The occupation of π₄ in pyridazine from density matrices under an energy cap

Pyridazine, C₄H₄N₂, is the planar ring N–N–CH–CH–CH–CH, numbered 1 to 6 in that order. The ring atoms lie on a circle in the yz plane, with z pointing from its centre to the middle of N1–N2 and numbers increasing from +z towards +y, and outside bonds are radial. Its bonds, and their symmetric copies, are N1–N2 = 1.32, N2–C3 = 1.33, C3–C4 = 1.40, C4–C5 = 1.39 and C–H = 1.09 Å. Ĥ is the Coulomb Hamiltonian of 6 π electrons (36 more are frozen) in 6 orbitals: π₁² π₂² π₃² of Hartree–Fock (RHF) in cc-pVDZ, and the 3 virtual π combinations closest to the STO-3G space. Its rounded integrals define a finite-basis problem, not the continuum one. Energies are in mEh, with totals counted from E(RHF) = −262.667 Eh. The Fock levels are π₁ −575 (26% each on N1 and N2), π₂ −398 (33% each on C4 and C5), π₃ −383 (32% each on C3 and C6), π₄ 180 (25% each on N1 and N2), π₅ 206 (34% each on C3 and C6) and π₆ 423 (20% each on C4 and C5). Percentages are uncertified weights of orbitals on atoms and, below, of vectors in excitations i → a of the RHF determinant (only the largest are listed).

ψ is the lowest of 92 ¹A₁ states (in C₂v), and A is the occupation of π₄, the number of electrons in that orbital. Operators are projected on these states. Enclose ⟨A⟩ in ψ by semidefinite programs over the 201 elements of the one- and two-electron density matrices, given the electron number N, the spin S and an upper bound U on the energy. Bounds are rounded outwards. Widths are taken from the printed bounds; other table entries, intermediate steps and diagnostics use unrounded values.

The one-electron matrix of A has the rounded eigenvalues 0 (×5), 1. Filling the unrounded ones from either end with 3 pairs gives A₋ = 0 ≤ A ≤ A₊ = 2. Every state has ⟨O†O⟩ ≥ 0 for O ~ aa (D), a†a† (Q) and a†a (G), and ⟨O†O + OO†⟩ ≥ 0 for aaa (T1) and a†aa (T2). For O ~ a†a that keep its spin and spatial symmetry, the eigenstate ψ also obeys 6 Brillouin equations ⟨[Ĥ, O]⟩ = 0 (B) and, being the lowest, stability, ⟨[O†, [Ĥ, O]]⟩ ≥ 0 (St). So ⟨A⟩ lies between the extremes of A over all density matrices that pass these tests and have ⟨Ĥ⟩ ≤ U; no gap is needed. With U = −76.89, from full CI, verified dual solutions give these intervals, whose widths are in units of 0.0955, the distance from RHF's 0 to the uncertified true 0.0955:
conditions | largest block | seconds | energy ≥ | ⟨A⟩ | width
D and occupations ≤ 2 | 12 | 0.10 | −1114 | [A₋, A₊] | 21
DQ | 12 | 0.15 | −357 | [0.00, 1.54] | 16
DQG | 18 | 0.30 | −90 | [0.02, 0.24] | 2.3
DQG + B | 18 | 0.29 | −90 | [0.02, 0.24] | 2.3
DQG + T1 + T2 | 108 | 4.4 | −77.33 | [0.078, 0.117] | 0.41
DQG + T1 + T2 + B | 108 | 4.1 | −77.33 | [0.078, 0.117] | 0.41

B removes under 3% of the DQG width. It cannot raise the energy bound, since the relaxed set is closed under orbital rotations. T1 and T2 take the distance from that bound to U from 13.11 to 0.44, for which a square-root law predicts a width of 0.22×√(0.44/13.11) ≈ 0.040; it is 0.039. Keeping occupations between 0 and 2, DQG + B gives [0.01, 0.29] without D, [0.02, 0.27] without Q and [0.00, 1.54] without G.

On states of this N and S, with the squares O†O sorted by O's spin, the DQG certificates read, with rounded multipliers, A − 0.02 ⪰ 0.00188(U − Ĥ) + squares, whose mean in ψ includes 39% from triplet G, 31% from singlet G and 11% from singlet D; and 0.24 − A ⪰ 0.00650(U − Ĥ) + squares, whose mean in ψ includes 35% from singlet G, 26% from triplet G and 19% from singlet Q. DQG's extreme one-electron density matrices (uncertified) differ most in:
element | of A | at the minimum | in ψ | at the maximum
π₄ | 1 | 0.027 | 0.096 | 0.238
π₂ | 0 | 1.970 | 1.914 | 1.794
π₃ | 0 | 1.937 | 1.916 | 1.869
π₅ | 0 | 0.066 | 0.081 | 0.113
The minimum has |⟨[Ĥ, O]⟩| = 2.4 for the rotation of π₄ into π₆, and a violated doublet T2 condition, led by a†(π₆) a(π₆) a(π₃). The maximum has |⟨[Ĥ, O]⟩| = 9.3 for the rotation of π₃ into π₄, and a violated doublet T2 condition, led by a†(π₅) a(π₅) a(π₃).

Looser caps give these intervals, beside the extremes over genuine states under the same cap:
cap U | all ¹A₁ states (uncertified) | DQG | DQG + B | DQG + B + St
none | – | [A₋, A₊] | [A₋, A₊] | [A₋, A₊]
0 (RHF) | [0.00, 0.53] | [A₋, 0.60] | [A₋, 0.60] | [A₋, 0.60]
−71.9 (CISD) | [0.04, 0.17] | [0.01, 0.27] | [0.01, 0.27] | [0.01, 0.27]
−76.89 (full CI) | [0.0941, 0.0969] | [0.02, 0.24] | [0.02, 0.24] | [0.02, 0.24]